A particle in a wavy disc with the harmonic 1

A hard wall follows (0.6ρ cos t, ρ sin t), with ρ = 1 + 0.2 cos t. Bound the lowest eigenvalue λ of the continuum −∇² inside.

Bounds, including those on the sums u and v, are rounded outwards (lower ones down, upper ones up). Percentages come from the printed bounds.

The area is 0.612π, so Faber–Krahn gives λ ≥ 9.449. In polar coordinates, these two sums solve −∇²ψ = k²ψ exactly, for k = 3.25 and 3.29:

u = J₀(3.25r) + 0.55 J₁(3.25r) cos θ − 0.7 J₂(3.25r) cos 2θ − 0.15 J₃(3.25r) cos 3θ
v = J₀(3.29r) + 0.55 J₁(3.29r) cos θ − 0.68 J₂(3.29r) cos 2θ − 0.13 J₃(3.29r) cos 3θ

Along the part of the wall that symmetry doesn't repeat, with each term rounded to four decimals and left out if that gives zero:

t | r, θ | u on the wall | v on the wall
0° | 0.720, 0.0° | 0.0341 + 0.2928 − 0.2947 − 0.0281 = 0.0041 | 0.0188 + 0.2897 − 0.2896 − 0.0250 = −0.0061
15° | 0.757, 24.1° | −0.0290 + 0.2543 − 0.2058 − 0.0096 = 0.0099 | −0.0442 + 0.2507 − 0.2019 − 0.0085 = −0.0039
30° | 0.846, 43.9° | −0.1639 + 0.1689 − 0.0128 + 0.0263 = 0.0185 | −0.1782 + 0.1645 − 0.0125 + 0.0233 = −0.0029
45° | 0.941, 59.0° | −0.2794 + 0.0896 + 0.1603 + 0.0478 = 0.0183 | −0.2911 + 0.0855 + 0.1556 + 0.0423 = −0.0077
60° | 1.008, 70.9° | −0.3390 + 0.0415 + 0.2638 + 0.0448 = 0.0111 | −0.3480 + 0.0385 + 0.2548 + 0.0395 = −0.0152
75° | 1.029, 80.9° | −0.3536 + 0.0177 + 0.3156 + 0.0252 = 0.0049 | −0.3616 + 0.0162 + 0.3042 + 0.0222 = −0.0190
90° | 1.000, 90.0° | −0.3328 + 0.3368 = 0.0040 | −0.3421 + 0.3255 = −0.0166
105° | 0.928, 99.1° | −0.2651 − 0.0291 + 0.3232 − 0.0215 = 0.0075 | −0.2772 − 0.0279 + 0.3141 − 0.0190 = −0.0100
120° | 0.825, 109.1° | −0.1339 − 0.0805 + 0.2572 − 0.0316 = 0.0112 | −0.1485 − 0.0787 + 0.2516 − 0.0281 = −0.0037
135° | 0.708, 121.0° | 0.0550 − 0.1527 + 0.1364 − 0.0270 = 0.0117 | 0.0398 − 0.1512 + 0.1341 − 0.0241 = −0.0014
150° | 0.596, 136.1° | 0.2599 − 0.2298 − 0.0091 − 0.0119 = 0.0091 | 0.2461 − 0.2294 − 0.0090 − 0.0106 = −0.0029
165° | 0.512, 155.9° | 0.4186 − 0.2890 − 0.1275 + 0.0037 = 0.0058 | 0.4067 − 0.2897 − 0.1262 + 0.0033 = −0.0059
180° | 0.480, 180.0° | 0.4781 − 0.3111 − 0.1729 + 0.0102 = 0.0043 | 0.4672 − 0.3123 − 0.1712 + 0.0091 = −0.0072

A fine grid with a bound on the second derivative proves u ≥ 0.0036 and v ≤ −0.0013 on the whole wall. As v(0) = 1, a nodal domain of v lies inside, so λ ≤ 3.29² = 10.8241. If u were negative somewhere inside, that nodal domain would have the level 3.25², and so by Faber–Krahn an area of at least 0.5475π. For r ≤ 0.3, |Jₘ(x)| ≤ (x/2)ᵐ/m! gives u ≥ J₀(0.975) − 0.355 > 0. The remaining area 0.522π is too small. So u is positive, and by Barta λ ≥ 3.25² = 10.5625. Linear programs for the coefficients, which must leave a margin for the gaps in the grid, give:

highest order | lower | upper | gap/upper | time
0 | 5.45 | none found | – | 0.3 s
1 | 5.7 | 15.5 | 63% | 0.5 s
2 | 10.32 | 11.22 | 8.0% | 0.4 s
4 | 10.716 | 10.733 | 0.16% | 0.5 s
7 | 10.7235 | 10.7250 | 0.014% | 0.8 s

The best lower bound, 10.7235, beats Faber–Krahn by 13%.